Closing an energy window from both sides: 6 electrons in 8 orbitals of the singlet [B]N

The singlet BH₂N (SMILES [B]N). It lies in the yz plane. Bond lengths in Å: B–N 1.34. We keep 6 electrons in 8 localized RHF/cc-pVDZ orbitals, and freeze the other 8. Filled in the mean field: 1 = σ(B–N), 2 = πx(B–N), 3 = sp(B). Empty: 4 = py(B), 5 = πx*(B–N), 6 = σ*(B–N), 7 = outer sp(B), 8 = outer πx(B–N). Outer orbitals lie beyond the valence shells.

H = Σ h_pq E_pq + ½ Σ (pq|rs)(E_pq E_rs − δ_qr E_ps), where E_pq = a_p†a_q + b_p†b_q, and a and b annihilate up and down electrons. Our bounds are for this finite model, defined by these rounded integrals, with h_pq = h_qp, (pq|rs) = (qp|rs) = (rs|pq) and all others zero. Repulsion integrals under 15 were replaced by their mean field. All energies are in millihartree.
h11 = −3528, h22 = −2709, h33 = −2092, h44 = −2126, h55 = −2145, h66 = −2044, h77 = −1296, h88 = −1468, h13 = −100, h16 = 205, h25 = 143, h28 = 438, h36 = −164, h37 = 357, h58 = −137, h67 = −19
(11|11) = 812, (11|22) = 583, (11|33) = 345, (11|44) = 428, (11|55) = 458, (11|66) = 628, (11|77) = 300, (11|88) = 525, (22|22) = 576, (22|33) = 281, (22|44) = 335, (22|55) = 397, (22|66) = 480, (22|77) = 248, (22|88) = 520, (33|33) = 491, (33|44) = 441, (33|55) = 420, (33|66) = 393, (33|77) = 421, (33|88) = 273, (44|44) = 484, (44|55) = 422, (44|66) = 437, (44|77) = 378, (44|88) = 311, (55|55) = 462, (55|66) = 451, (55|77) = 362, (55|88) = 366, (66|66) = 557, (66|77) = 342, (66|88) = 445, (77|77) = 384, (77|88) = 241, (88|88) = 499
(12|12) = 72, (14|14) = 17, (15|15) = 16, (16|16) = 128, (18|18) = 28, (25|25) = 80, (26|26) = 24, (28|28) = 100, (34|34) = 81, (35|35) = 71, (36|36) = 39, (37|37) = 87, (45|45) = 22, (46|46) = 34, (47|47) = 22, (56|56) = 35, (57|57) = 22, (58|58) = 51, (67|67) = 16, (68|68) = 30
(11|16) = −107, (11|25) = −65, (11|28) = −146, (11|36) = 64, (11|37) = −75, (11|58) = 87, (22|16) = −102, (22|25) = −106, (22|28) = −116, (22|36) = 48, (22|37) = −46, (22|58) = 91, (33|16) = 53, (33|25) = 58, (33|28) = −31, (33|36) = −42, (33|37) = −117, (33|58) = −41, (33|67) = 30, (44|16) = 49, (44|25) = 40, (44|28) = −40, (44|37) = −103, (44|67) = 19, (55|16) = 17, (55|25) = 21, (55|28) = −64, (55|37) = −99, (55|67) = 15, (66|16) = −47, (66|25) = −25, (66|28) = −110, (66|36) = 29, (66|37) = −93, (66|58) = 47, (77|16) = 46, (77|25) = 47, (77|28) = −24, (77|36) = −39, (77|37) = −90, (77|58) = −34, (77|67) = 24, (88|16) = −104, (88|25) = −97, (88|28) = −107, (88|36) = 38, (88|37) = −41, (88|58) = 84
(12|18) = −32, (12|35) = 25, (12|56) = 38, (12|68) = 39, (13|16) = 18, (14|34) = 20, (14|46) = 21, (15|26) = 18, (16|25) = 77, (16|28) = 67, (16|36) = −16, (16|37) = −24, (16|58) = −57, (18|26) = 20, (18|68) = −23, (23|35) = 23, (25|28) = 50, (25|37) = −21, (25|58) = −52, (28|58) = −51, (34|46) = 28, (35|38) = −21, (35|56) = 25, (35|57) = −20, (35|68) = 16, (36|37) = 15, (36|58) = 22, (37|58) = 17, (37|67) = −27, (56|68) = 18

We want a narrow window on the energy E of the lowest singlet. Is the lower bound or the trial state more at fault? The variational 2-RDM (two-electron reduced density matrix) lower bound, or bootstrap, is a semidefinite program. Its unknowns are the one- and two-body moments (expectation values), and it minimizes ⟨H⟩ under conditions that the true state meets. The moments that it finds, the minimizer, need not be those of any state. They can be taken real, and averaged over spin rotations and the changes of orbitals' signs that leave H unchanged. We start with the sum rules ⟨N⟩ = 6, ⟨E_pq N⟩ = 6⟨E_pq⟩ and ⟨S²⟩ = 0, and with ⟨O†O⟩ ≥ 0 for every O that removes two electrons (the P condition), adds two (Q) or moves one (G). At each step we try further conditions, going on to larger ones, up to a limit, if none gains much. We shortlist them by their results, and from that list keep the cheapest that gains at least two thirds as much as the best. We then try some larger trial states, and take the smallest that would gain more than that condition did. As if full CI were out of reach, we allow at most 999 coefficients.

For orbital 1, say, n1 = E11, m1 = 2 − n1, S1 is its spin, and z1, s1 and d1 project on zero, single and double occupation. A configuration lists the number of electrons in each orbital. The upper bound comes from a cheap configuration-interaction (CI) trial state, here CI in the configurations 22200000, 22020000, 11201100, 22002000, 02200200, 22000020, 20202000, 11200101, 20200002 and 20201001, at −10144.546. Its main configurations, with their weights rounded down, are 22200000 94.8%, 22020000 2.2%, 22002000 0.99%, 20202000 0.42%, 22000020 0.41%, 11201100 0.39%. We start from the minimizer's likeliest configuration, and add others, now and later, in order of their gains in perturbation theory. Numbers are computed in floating point unless they are called proved. Proved bounds are rounded outwards. Unproved energies and gains can be off by 1 in their last digit, as we round them so that they add up. Working uses the printed numbers, an expectation value given without working uses the unrounded moments, and a 0 may be a small number rounded.

Step 1. P, Q and G give −10161.882, which leaves a gap of 17.336. We show a few of the moments, rounded, in units of 10⁻⁴. We mostly pick ones that differ a lot from the trial state's, or that a test below depends on.
moment | meaning | trial state | minimizer
d6 | σ*(B–N) doubly occupied | 21 | 55
m3 | holes in sp(B) | 741 | 1034
n5 | electrons in πx*(B–N) | 338 | 613
m1n6 | holes in σ(B–N) times electrons in σ*(B–N) | 138 | 268
m3n6 | holes in sp(B) times electrons in σ*(B–N) | 0 | 286
S2·S6 | spin correlation of πx(B–N) and σ*(B–N) | 13 | 31
E61E52 | electrons from σ(B–N) to σ*(B–N) and from πx(B–N) to πx*(B–N) | −1143 | −1445
Against the trial state, the minimizer changes the terms of H that move no electrons by +28.04. Among the others, it saves most on moving two electrons from σ(B–N) and πx(B–N) to πx*(B–N) and σ*(B–N) (−5.23), then a pair from πx(B–N) to πx*(B–N) (−4.34), then a pair from sp(B) to πx*(B–N) (−4.24).
With K = n4 + n5 + n6 + n7 + n8 electrons excited, ⟨K(K − 1)⟩/⟨K⟩ would be 1 for double excitations alone. It is 1.00 in the trial state and 1.73 in the minimizer, whose excitations come in larger bunches.

Erdahl's T1 condition is ⟨O†O + OO†⟩ ≥ 0 for any sum O of products of three annihilators. The three-body terms cancel. T2 is like T1, but for products of a creator followed by two annihilators. The negative eigenvalues of the whole T1 matrix, over spin orbitals, add up to −1175 in those units, with most weight on products of the orbitals 336 (9%), 334 (8%), 128 (7%) and 126 (7%). Those of T2 add up to −8859, led by 3†25 (3%), 4†16 (2%), 4†36 (2%) and 5†16 (2%).

To find the numbered tests, we scan thousands of simple inequalities at the minimizer, and pick a few that it breaks, favouring short ones with a large estimated gain.

(1) W = S1·S6 − S2·S6 vanishes unless σ*(B–N) has an unpaired electron. If only orbital 1 has one too, W ≥ −¾, and if only 2 has, W ≥ −¼. If both have, W is 0 in the quartet and ±½√3 in the doublets. So, rounding down, W ≥ −⅞ s6.
⟨⅞ s6 + S1·S6 − S2·S6⟩ = ⅞(60) + (−44) − 31 = −22.5, which is impossible. The trial state gives 1.9.

(2) An odd number of electrons in σ(B–N), sp(B) and σ*(B–N) leaves a net spin. With Y = m1 + m3 − n6 − 1 and T = S1 + S3 + S6, Y + 2Tz is odd, so its square is at least 1, and averaging over rotations gives 3Y² + 4T² ≥ 3.
⟨Y²⟩ = ⟨1 − m1 − m3 + 3 n6 + 2 z1 + 2 z3 + 2 d6 + 2 m1m3 − 2 m1n6 − 2 m3n6⟩ = 10000 − 173 − 1034 + 3(170) + 2(51) + 2(494) + 2(55) + 2(243) − 2(268) − 2(286) = 9881
⟨T²⟩ = ⟨¾ s1 + ¾ s3 + ¾ s6 + 2 S1·S3 + 2 S1·S6 + 2 S3·S6⟩ = ¾(71) + ¾(46) + ¾(60) + 2(−5) + 2(−44) + 2(−1) ≈ 33
⟨3Y² + 4T² − 3⟩ = 3(9881) + 4(33) − 30000 = −225, which is impossible. The trial state gives 61. Mixing in 225/286 ≈ 79% of the trial state would repair it, so alone it can close at most that much of the gap.

T2′ extends T2 by letting each of its two squares add its own single annihilators, on any of the same orbitals, to O. Braces limit O to some orbitals. Three sets in braces give the orbitals for each of O's three factors. We can ask that a few orbitals have a positive reduced density matrix, with only the electron numbers and spins that the other orbitals can complete. Its higher moments are new unknowns, shared with any other condition on those orbitals.
A condition's cost is its number of Lagrange multipliers: one for an equation or inequality, and r(r + 1)/2 for each spin block with r rows, which makes 6304 for P, Q and G. Its least eigenvalue is that of its matrix at the current minimizer, in the moments' units, with a row for each distinct product of operators. Its gain is the rise in the bound when we add it and solve again. A density matrix has a row for each allowed state. Higher moments are chosen to make the least eigenvalue as large as possible, even where kept conditions share them.
To search for good orbitals for a type of condition, we estimate the gains of many choices, solve with up to three of the most promising, and list the best. Other candidates may just take the orbitals of a numbered test. In all we solve with 10 conditions, and list 6.
condition | cost | least eigenvalue | gain
(2) alone | 1 | – | 0.038
T2′ on {2,6} | 81 | −28 | 0.146
density matrix of {1,3,6} | 105 | −2.3 | 0.956
T1 on {1,3,6,8} | 220 | −20 | 0.576
(1) for every choice of orbitals | 336 | – | 0.252
T2′ on {3,5,6}†{6}{1,2,5} | 451 | −20 | 0.426
We keep the density matrix of {1,3,6}, and the gap falls to 16.380.

We can also lower the upper bound. The trial state has 12 coefficients, one for each spin-adapted configuration, and we try some with more.
trial state | coefficients | fall in energy
the same CI with 22001001 and 21101010 added | 15 | 2.694
the same CI with 22001001, 21101010, 12100110, 22000200, 12100200, 10202100, 11021100 and 21201000 added | 23 | 5.179
multireference CISD (up to two electrons moved from 22200000, 22020000 or 22002000) | 301 | 8.199
CISDTQ (up to four electrons moved from 22200000) | 901 | 9.169
We move to the same CI with 22001001 and 21101010 added, at −10147.240, and the gap falls to 13.686.

Step 2.
moment | meaning | trial state | minimizer
m2 | holes in πx(B–N) | 204 | 377
z1 | σ(B–N) empty | 21 | 42
m2m3 | holes in πx(B–N) times holes in sp(B) | 8 | 268
S1·S8 | spin correlation of σ(B–N) and outer πx(B–N) | 4 | 16
E61E52 | electrons from σ(B–N) to σ*(B–N) and from πx(B–N) to πx*(B–N) | −1125 | −1461
⟨K(K − 1)⟩/⟨K⟩ is 1.62, against 1.00 in the trial state.

The negative eigenvalues of T1 add up to −1023, led by 128 (10%), 336 (8%), 334 (8%) and 126 (6%). Those of T2 add up to −6980, led by 3†25 (3%), 5†36 (3%), 3†35 (2%) and 5†16 (2%).

(3) The spin of σ(B–N) can't pair fully with πx(B–N) and σ*(B–N) at once. They have spin j ≤ 1, and its product with a spin ½ is at least −(j + 1)/2. So S1·(S2 + S6) ≥ −s1.
⟨s1 + S1·S2 + S1·S6⟩ = 77 + (−37) + (−50) = −10, which is impossible. The trial state gives 1.2.

(4) The spin of σ(B–N) can couple to outer πx(B–N) only while that holds one electron, and S1·S8 is −¾ in a singlet and ¼ in a triplet. So S1·S8 ≤ ¼ s8.
⟨¼ s8 − S1·S8⟩ = ¼(26) − 16 = −9.5, which is impossible. The trial state gives 6.7.

Doublet or quartet limits O to that spin.
We solve with 13 conditions, and list 9.
condition | cost | least eigenvalue | gain
density matrix of {1,8} | 15 | −4.6 | 0.092
(4) for every choice of orbitals | 56 | – | 0.217
density matrix of {1,2,6} | 105 | −1.4 | 0.336
T1 on {1,6}{2,5}{2,5,8} | 157 | −26 | 0.844
(3) for every choice of orbitals | 168 | – | 0.063
T1 on {1,3,6,8} | 220 | −12 | 0.097
T2′ on {5,6,8}†{1}{2,5,6,8} | 673 | −24 | 0.572
quartet T2 on {1,3,5,6}†{1,5,6,8}{2,5,6,8} | 820 | −22 | 1.306
T1 on {1,2,5,6,8} | 875 | −27 | 1.101
We keep quartet T2 on {1,3,5,6}†{1,5,6,8}{2,5,6,8}, and the gap falls to 12.380.

trial state | coefficients | fall in energy
CI with a fixed number of electrons in each group of orbitals (2 in {1,6}, 2 in {2,5}, 2 in {3,4}, 0 in {7}, 0 in {8}) | 37 | −22.667
multireference CISD (up to two electrons moved from 22200000, 22020000 or 22002000) | 301 | 5.505
CISDT (up to three electrons moved from 22200000) | 466 | 4.441
CISDTQ (up to four electrons moved from 22200000) | 901 | 6.475
We move to multireference CISD (up to two electrons moved from 22200000, 22020000 or 22002000), at −10152.745, and the gap falls to 6.875.

Step 3.
moment | meaning | trial state | minimizer
d6 | σ*(B–N) doubly occupied | 29 | 39
m2m3 | holes in πx(B–N) times holes in sp(B) | 29 | 297
n4n6 | electrons in py(B) times electrons in σ*(B–N) | 7 | 180
S2·S6 | spin correlation of πx(B–N) and σ*(B–N) | 14 | 27
E61E52 | electrons from σ(B–N) to σ*(B–N) and from πx(B–N) to πx*(B–N) | −1227 | −1426
Against the trial state, the minimizer changes the terms of H that move no electrons by +12.63. Among the others, it saves most on moving two electrons from σ(B–N) and πx(B–N) to πx*(B–N) and σ*(B–N) (−3.28), then a pair from πx(B–N) to πx*(B–N) (−2.55), then a pair from πx(B–N) to outer πx(B–N) (−2.23).
⟨K(K − 1)⟩/⟨K⟩ is 1.64, against 1.03 in the trial state.

The negative eigenvalues of T1 add up to −634, led by 334 (11%), 336 (11%), 335 (8%) and 126 (6%). Those of T2 add up to −5488, led by 3†25 (3%), 3†35 (2%), 4†36 (2%) and 5†34 (2%).

(5) The spin of πx(B–N) can couple to σ*(B–N) only while that holds one electron. So S2·S6 ≤ ¼ s6.
⟨¼ s6 − S2·S6⟩ = ¼(83) − 27 = −6.25, which is impossible. The trial state gives 3.5.

(6) An odd number of electrons in σ(B–N), py(B), σ*(B–N) and outer sp(B) leaves a net spin. With Y = m1 + n4 − n6 + n7 − 1 and T = S1 + S4 + S6 + S7, Y + 2Tz is odd, so 3Y² + 4T² ≥ 3.
⟨Y²⟩ = ⟨1 − m1 − n4 + 3 n6 − n7 + 2 z1 + 2 d4 + 2 d6 + 2 d7 + 2 m1n4 − 2 m1n6 + 2 m1n7 − 2 n4n6 + 2 n4n7 − 2 n6n7⟩ = 10000 − 160 − 553 + 3(161) − 121 + 2(36) + 2(272) + 2(39) + 2(48) + 2(149) − 2(208) + 2(12) − 2(180) + 2(0) − 2(29) = 9927
⟨T²⟩ = ⟨¾ s1 + ¾ s4 + ¾ s6 + ¾ s7 + 2 S1·S4 + 2 S1·S6 + 2 S1·S7 + 2 S4·S6 + 2 S4·S7 + 2 S6·S7⟩ = ¾(87) + ¾(10) + ¾(83) + ¾(26) + 2(−7) + 2(−51) + 2(1) + 2(3) + 2(0) + 2(−12) = 22.5
⟨3Y² + 4T² − 3⟩ = 3(9927) + 4(22.5) − 30000 = −129, which is impossible. The trial state gives 262.

We solve with 12 conditions, and list 8.
condition | cost | least eigenvalue | gain
density matrix of {2,6} | 15 | −3.2 | 0.049
(5) for every choice of orbitals | 56 | – | 0.052
T2′ on {2,3,6}†{2}{2,3,6} | 252 | −19 | 0.116
T2′ on {2,5,8} | 606 | −9.7 | 0.149
T1 on {1,2,5,6,8} | 875 | −14 | 0.581
density matrix of {1,4,6,7} | 902 | −0.26 | 0.210
density matrix of {2,3,5,8} | 902 | −0.74 | 1.050
T1 on {2,6}{1,2,3,5}{3,5,6,8} | 1126 | −14 | 0.697
We keep the density matrix of {2,3,5,8}, and the gap falls to 5.825.

trial state | coefficients | fall in energy
the same CI with 10202100, 00202200 and 11001120 added | 305 | 0.465
the same CI with 10202100, 00202200, 11001120, 00201201, 01201200, 00200202, 02000220 and 11101110 added | 314 | 0.705
CI with at most two singly occupied orbitals | 476 | −14.500
CISDTQ (up to four electrons moved from 22200000) | 901 | 0.970
The condition gained more, so the trial state stays.

Step 4.
moment | meaning | trial state | minimizer
m2m3 | holes in πx(B–N) times holes in sp(B) | 29 | 229
n4n6 | electrons in py(B) times electrons in σ*(B–N) | 7 | 176
S2·S4 | spin correlation of πx(B–N) and py(B) | 0 | −13
S4·S6 | spin correlation of py(B) and σ*(B–N) | 0 | 6
E61E52 | electrons from σ(B–N) to σ*(B–N) and from πx(B–N) to πx*(B–N) | −1227 | −1395
⟨K(K − 1)⟩/⟨K⟩ is 1.55, against 1.03 in the trial state.

The negative eigenvalues of T1 add up to −431, led by 336 (10%), 334 (9%), 126 (8%) and 335 (6%). Those of T2 add up to −3622, led by 4†36 (3%), 4†34 (3%), 6†34 (2%) and 3†14 (2%).

(7) W = 3 S2·S4 − 5 S4·S6 vanishes unless py(B) has an unpaired electron. If only orbital 2 has one too, W ≥ −9/4, and if only 6 has, W ≥ −5/4. If both have, W is −½ in the quartet and −3 or 4 in the doublets. So W ≥ −3 s4.
⟨3 s4 + 3 S2·S4 − 5 S4·S6⟩ = 3(15) + 3(−13) − 5(6) = −24, which is impossible. The trial state gives 0.

We solve with 16 conditions, and list 9. From a long list like this one we also drop some at random, but never the best of all.
condition | cost | least eigenvalue | gain
density matrix of {2,4,6} | 105 | −0.85 | 0.033
(7) for every choice of orbitals | 336 | – | 0.019
T2′ on {3,4,6}†{3,4}{4,6} | 423 | −32 | 0.144
T2′ on {1,3,4} | 606 | −47 | 0.177
T1 on {2,6}{1,2,3,5}{3,5,6,8} | 1126 | −9.2 | 0.386
T1 on {1,2,3,5,6,8} | 2695 | −11 | 0.782
T2′ on {1,3,4,6} | 2928 | −65 | 0.398
T2′ on {3,4,6,7}†{1,3,4,6}{1,3,4,6} | 3075 | −54 | 0.497
T1 on {1,2,6}{1,2,5,6,8}{2,3,5,6,7,8} | 3646 | −12 | 0.674
We keep T1 on {1,2,3,5,6,8}, and the gap falls to 5.043.

trial state | coefficients | fall in energy
the same CI with 10202100, 00202200 and 11001120 added | 305 | 0.465
the same CI with 10202100, 00202200, 11001120, 00201201, 01201200, 00200202, 02000220 and 11101110 added | 314 | 0.705
CISDTQ (up to four electrons moved from 22200000) | 901 | 0.970
We move to CISDTQ (up to four electrons moved from 22200000), at −10153.715, and the gap falls to 4.073.

Step 5.
moment | meaning | trial state | minimizer
m2m3 | holes in πx(B–N) times holes in sp(B) | 32 | 228
n4n6 | electrons in py(B) times electrons in σ*(B–N) | 7 | 172
S4·S6 | spin correlation of py(B) and σ*(B–N) | 0 | 8
E52² | a pair from πx(B–N) to πx*(B–N) | −1514 | −1662
E61E52 | electrons from σ(B–N) to σ*(B–N) and from πx(B–N) to πx*(B–N) | −1284 | −1367
Against the trial state, the minimizer changes the terms of H that move no electrons by +6.82. Among the others, it saves most on moving two electrons from σ(B–N) and πx(B–N) to πx*(B–N) and σ*(B–N) (−1.42), then a pair from πx(B–N) to πx*(B–N) (−1.18), then two electrons from σ(B–N) and sp(B) to py(B) (−0.97).
⟨K(K − 1)⟩/⟨K⟩ is 1.57, against 1.04 in the trial state.

The negative eigenvalues of T1 add up to −312, led by 336 (15%), 335 (10%), 334 (9%) and 144 (8%). Those of T2 add up to −3133, led by 3†14 (4%), 4†36 (4%), 4†34 (3%) and 3†33 (2%).

(8) The spin of σ*(B–N) can couple to py(B) only while that holds one electron. So S4·S6 ≤ ¼ s4.
⟨¼ s4 − S4·S6⟩ = ¼(11) − 8 = −5.25, which is impossible. The trial state gives 0.

We solve with 11 conditions, and list 7.
condition | cost | least eigenvalue | gain
density matrix of {4,6} | 15 | −2.4 | 0.022
(8) for every choice of orbitals | 56 | – | 0.024
T1 on {1,3,4,6,7} | 875 | −15 | 0.132
density matrix of {1,3,4,6} | 902 | −1.4 | 0.793
T2′ on {3,4,6}†{1,3,6}{3,4,6} | 1446 | −35 | 0.367
T2′ on {1,3,4,6} | 2928 | −75 | 0.480
T1 on {1,2,6}{1,2,5,6,8}{2,3,5,6,7,8} | 3646 | −6.9 | 0.058
The last addition has cut the gain of T1 on {1,2,6}{1,2,5,6,8}{2,3,5,6,7,8} from 0.674 to 0.058. We keep the density matrix of {1,3,4,6}, and the gap falls to 3.280.

trial state | coefficients | fall in energy
the same CI with 10022100, 00022200 and 00102210 added | 904 | 0.014
the same CI with 10022100, 00022200, 00102210, 10002120, 00021201, 10021101, 00002202 and 00020202 added | 910 | 0.025
The condition gained more, so the trial state stays.

We stop here, at our limit of five steps.

These five additions cost 5424. Leaving out each addition in turn would lose 0.000, 0.265, 0.502, 0.844 and 0.793. So the density matrix of {1,3,6} could now be dropped. For comparison, with the last trial state, P, Q and G would leave 3.339 with all of T1 at a cost of 15792, or 0.215 with all of T2′ at a cost of 164856.

For the conditions that we kept, the Lagrange multipliers write H as a constant plus terms with nonnegative expectation values (a sum-of-squares certificate, too long to print). Rounding them and the trial state, checking in exact arithmetic and rounding the result outwards proves −10156.995 ≤ E ≤ −10153.714.
Evaluating the certificate in the trial state shows where the remaining gap is, rounded so as to add up: 0.535 in P, 0.184 in Q, 1.001 in G, 0.024 in the density matrix of {1,3,6}, 0.336 in quartet T2 on {1,3,5,6}†{1,5,6,8}{2,5,6,8}, 0.327 in the density matrix of {2,3,5,8}, 0.590 in T1 on {1,2,3,5,6,8} and 0.283 in the density matrix of {1,3,4,6}. Full CI, which is affordable here, gives −10153.746, so 0.031 of the gap is the trial state's own error.